Is there a bond in the 10mσ state of NH⁷⁺?

An electron in ℝ³ has H = −½Δ − 7/r_A − 1/r_B in atomic units, with A and B fixed R apart. In ξ = (r_A+r_B)/R and η = (r_B−r_A)/R, the level that becomes 10m in the united atom, 10mσ, has axial angular momentum m = 0, no node in ξ and 9 nodes in η. With its energy E(R), does W = E + 7/R have a well, or dip under its limit at infinite R?

Bounds are rounded outwards (lower ones down, upper ones up), with the well's depth rounded down and distances after "good to" up. The percentage comes from the printed numbers.

The levels 1sσ, 2pσ, … differ only in η nodes and never cross. At large R the first 9 go to A's n = 1 to 8 and B's n = 1, so 10mσ ends at −49/162 on A, with n = 9 and parabolic numbers n₁ = 0, n₂ = 8. There W ≈ −49/162 + 6/R − 108/(7R²) − 251.3/R³ (uncertified), which repels at long range through the charges 1 and 6 of the fragments.

With E = −2p²/R², 2r_Ar_B(H−E) is the sum of X = −∂(ξ²−1)∂ + p²(ξ²−1) − 8Rξ on ξ > 1 and Y = −∂(1−η²)∂ + p²(1−η²) − 6Rη on |η| < 1. X's lowest eigenvalue α and Y's tenth β grow with p and cancel at the level, so 10mσ lies above a trial energy exactly when α + β > 0 there. On Laguerre and Legendre series, X and Y are diagonal plus a sum of squares. Dropping the squares beyond a cut gives exact floors under α and β, and zeroing the coefficients beyond it gives ceilings.
An uncertified scan of the curve suggests three distances, and their energies the trial value W = −0.16015, where p² = 3.5R + 0.080075R²:
R = 28, p² ≈ 160.78: α ≥ −208.163 and β ≥ 208.173, so α + β ≥ 0.01.
R = 30, p² ≈ 177.07: α ≤ −223.076 and β ≤ 223.065, so α + β ≤ −0.011.
R = 32, p² ≈ 194.00: α ≥ −238.0 and β ≥ 238.4, so α + β ≥ 0.4.
So W is under −0.16015 at 30 but above it at 28 and 32, and has a minimum between. Shorter cuts at N Laguerre and L Legendre terms show how many that takes:
N | L | W(28) ≥ | W(30) ≤ | W(32) ≥ | well? | time
2 | 15 | −0.504628 | −0.124580 | −0.664511 | undecided | 8 ms
2 | 17 | −0.307621 | −0.148017 | −0.473903 | undecided | 7 ms
3 | 19 | −0.164683 | −0.156511 | −0.339553 | undecided | 9 ms
3 | 21 | −0.162432 | −0.159375 | −0.163568 | undecided | 10 ms
3 | 24 | −0.160454 | −0.160167 | −0.159165 | undecided | 9 ms
4 | 27 | −0.160107 | −0.160194 | −0.158723 | yes | 10 ms

Closer triples narrow it. W(29) is at least 1.0×10⁻⁵ under W(28.8) and 1.8×10⁻⁵ under W(29.2). W(28.96) is at least 2.8×10⁻⁷ under W(28.94) and 1.1×10⁻⁸ under W(28.98). So a minimum lies within 0.02 of 28.96, where W ≤ −0.160516.

Here are more enclosures along 10mσ. The kinetic energy T, and W's slope, which the virial theorem gives as −(W+T)/R from unrounded values, are uncertified.
R | E | W + 49/162 | T | slope
17 | [−0.403, −0.402] | [0.311, 0.313] | 0.622 | −0.037
23 | [−0.4355, −0.4354] | [0.1713, 0.1715] | 0.408 | −0.012
29 | [−0.4019, −0.4018] | [0.1419, 0.1421] | 0.160 | 2.3×10⁻⁵
33.6 | [−0.3664, −0.3663] | [0.1444, 0.1446] | 0.158 | 1.3×10⁻⁵
46 | [−0.3359, −0.3358] | [0.1187, 0.1189] | 0.283 | −0.0022
72 | [−0.3203, −0.3202] | [0.0793, 0.0795] | 0.297 | −0.0010

To cover the gaps between these points, note that the product RE falls as R grows, with slope −T. So a floor under E at R keeps W ≥ −0.163 inwards as far as (RE + 7)/(−0.163):
E(33.6) ≥ −0.3664 gives RW ≥ −5.31104, good to 32.6.
E(32.6) ≥ −0.3731 gives RW ≥ −5.16306, good to 31.68.
E(31.68) ≥ −0.38 gives RW ≥ −5.0384, good to 30.92.
E(30.92) ≥ −0.386 gives RW ≥ −4.93512, good to 30.28.
E(30.28) ≥ −0.3913 gives RW ≥ −4.848564, good to 29.75.
E(29.75) ≥ −0.3957 gives RW ≥ −4.772075, good to 29.28.
E(29.28) ≥ −0.3996 gives RW ≥ −4.700288, good to 28.84.
E(28.84) ≥ −0.4033 gives RW ≥ −4.631172, good to 28.42.
E(28.42) ≥ −0.4067 gives RW ≥ −4.558414, good to 27.97.
E(27.97) ≥ −0.4104 gives RW ≥ −4.478888, good to 27.48.
In all, 17 steps reach 0, the shortest 0.42 long at R = 28.8. W ≥ −0.161 takes 41 steps (0.3 s). W ≥ −0.16058 takes 119 steps (0.9 s).

So the least W for R ≤ 33.6 is in [−0.16058, −0.160516], a gap of 2.6% of the depth 0.00250 that comes next. Leaving the well outwards costs at least 0.00250 hartree, as W(33.6) ≥ −0.15801. Its bottom is at least 0.14 above −49/162, so this well is only metastable.